The electron repulsion of H₃GeF from density matrices under an energy cap

H₃GeF has Ge–F in that order along the threefold axis z, and one H in the yz plane. It has Ge–H = 1.54 Å, Ge–F = 1.75 Å and ∠HGeF = 107°. Ĥ is the Coulomb Hamiltonian of 6 electrons (38 more are frozen) in 7 orbitals: 10a₁² 6e⁴ of Hartree–Fock (RHF) in cc-pVDZ, and the 4 virtual combinations closest to the STO-3G space. Its rounded integrals define a finite-basis problem, not the continuum one. Energies are in mEh, with totals counted from E(RHF) = −2176.543 Eh. The Fock levels are 10a₁ −598 (59% on F), 6e −484 (59% on H), 11a₁ 318 (68% on Ge), 12a₁ 354 (52% on Ge) and 7e 435 (60% on Ge). Percentages are uncertified weights of orbitals on sets of like atoms and, below, of vectors in excitations i → a of the RHF determinant (only the largest are listed).

ψ is the lowest of 260 ¹A′ states (in Cs), and A is the electron repulsion, Σ1/r_ij over pairs of the 6 active electrons (in Eh). Operators are projected on these states. Enclose ⟨A⟩ in ψ by semidefinite programs over the 365 elements of the one- and two-electron density matrices, given the electron number N, the spin S and an upper bound U on the energy. Bounds are rounded outwards. Widths are taken from the printed bounds; other table entries, intermediate steps and diagnostics use unrounded values.

On the ¹A′ states, verified factorizations give A₋ = 4.21 ≤ A ≤ A₊ = 5.92. Every state has ⟨O†O⟩ ≥ 0 for O ~ aa (D), a†a† (Q) and a†a (G), and ⟨O†O + OO†⟩ ≥ 0 for aaa (T1) and a†aa (T2). For O ~ a†a that keep its spin and spatial symmetry, the eigenstate ψ also obeys 11 Brillouin equations ⟨[Ĥ, O]⟩ = 0 (B) and, being the lowest, stability, ⟨[O†, [Ĥ, O]]⟩ ≥ 0 (St). So ⟨A⟩ lies between the extremes of A over all density matrices that pass these tests and have ⟨Ĥ⟩ ≤ U; no gap is needed. With U = −31.61, from full CI, verified dual solutions give these intervals, whose widths are in units of 0.0623, the distance from RHF's 4.6043 to the uncertified true 4.5420:
conditions | largest block | seconds | energy ≥ | ⟨A⟩ | width
D and occupations ≤ 2 | 18 | 0.31 | −825 | [3.05, 4.71] | 27
DQ | 18 | 0.33 | −62 | [4.37, 4.63] | 4.2
DQG | 29 | 0.89 | −34.6 | [4.499, 4.575] | 1.2
DQG + B | 29 | 0.98 | −34.6 | [4.516, 4.556] | 0.64
DQG + T1 + T2 | 185 | 30 | −31.650 | [4.5375, 4.5463] | 0.14
DQG + T1 + T2 + B | 185 | 24 | −31.650 | [4.5397, 4.5441] | 0.071

B removes 47% of the DQG width. It cannot raise the energy bound, since the relaxed set is closed under orbital rotations. T1 and T2 take the distance from that bound to U from 2.99 to 0.04, for which a square-root law predicts a width of 0.076×√(0.04/2.99) ≈ 0.0088; it is 0.0088. Keeping occupations between 0 and 2, DQG + B gives [4.483, 4.563] without D, [4.510, 4.558] without Q and [4.41, 4.57] without G.

On states of this N and S, with the squares O†O sorted by O's spin, the DQG certificates read, with rounded multipliers, A − 4.499 ⪰ 0.00621(U − Ĥ) + squares, whose mean in ψ includes 37% from singlet G, 25% from triplet G and 22% from singlet D; and 4.575 − A ⪰ 0.00676(U − Ĥ) + squares, whose mean in ψ includes 40% from singlet G, 24% from triplet G and 20% from singlet D. DQG's extreme one-electron density matrices (uncertified) differ most in:
element | at the minimum | in ψ | at the maximum
6e–7e | 0.048 | 0.003 | −0.041
10a₁–11a₁ | 0.033 | 0.007 | −0.020
10a₁–12a₁ | −0.016 | 0.005 | 0.027
6e (one orbital) | 1.969 | 1.980 | 1.983
The minimum has |⟨[Ĥ, O]⟩| = 71 for the rotation of 6e into 7e, and a violated doublet T2 condition, led by a†(12a₁) a(7e) a(6e). The maximum has |⟨[Ĥ, O]⟩| = 74 for the rotation of 6e into 7e, and a violated doublet T2 condition, led by a†(12a₁) a(7e) a(6e).

Looser caps give these intervals, beside the extremes over genuine states under the same cap:
cap U | all ¹A′ states (uncertified) | DQG | DQG + B | DQG + B + St
none | – | [4.16, 5.93] | [4.20, 5.84] | [4.20, 5.21]
0 (RHF) | [4.43, 4.67] | [4.41, 4.68] | [4.46, 4.61] | [4.46, 4.61]
−30.9 (CISD) | [4.524, 4.561] | [4.495, 4.579] | [4.514, 4.558] | [4.514, 4.558]
−31.61 (full CI) | [4.5398, 4.5442] | [4.499, 4.575] | [4.516, 4.556] | [4.516, 4.556]

Under the RHF cap, DQG + B gives a narrower interval than perfect knowledge of which density matrices belong to states would. With no cap, B and St leave 57% of DQG's interval, and B alone 93%. The RHF value, 4.60432, is first excluded by DQG, and DQG + T1 + T2 + B proves that correlation in this space lowers ⟨A⟩ by 0.0602 to 0.0647 Eh.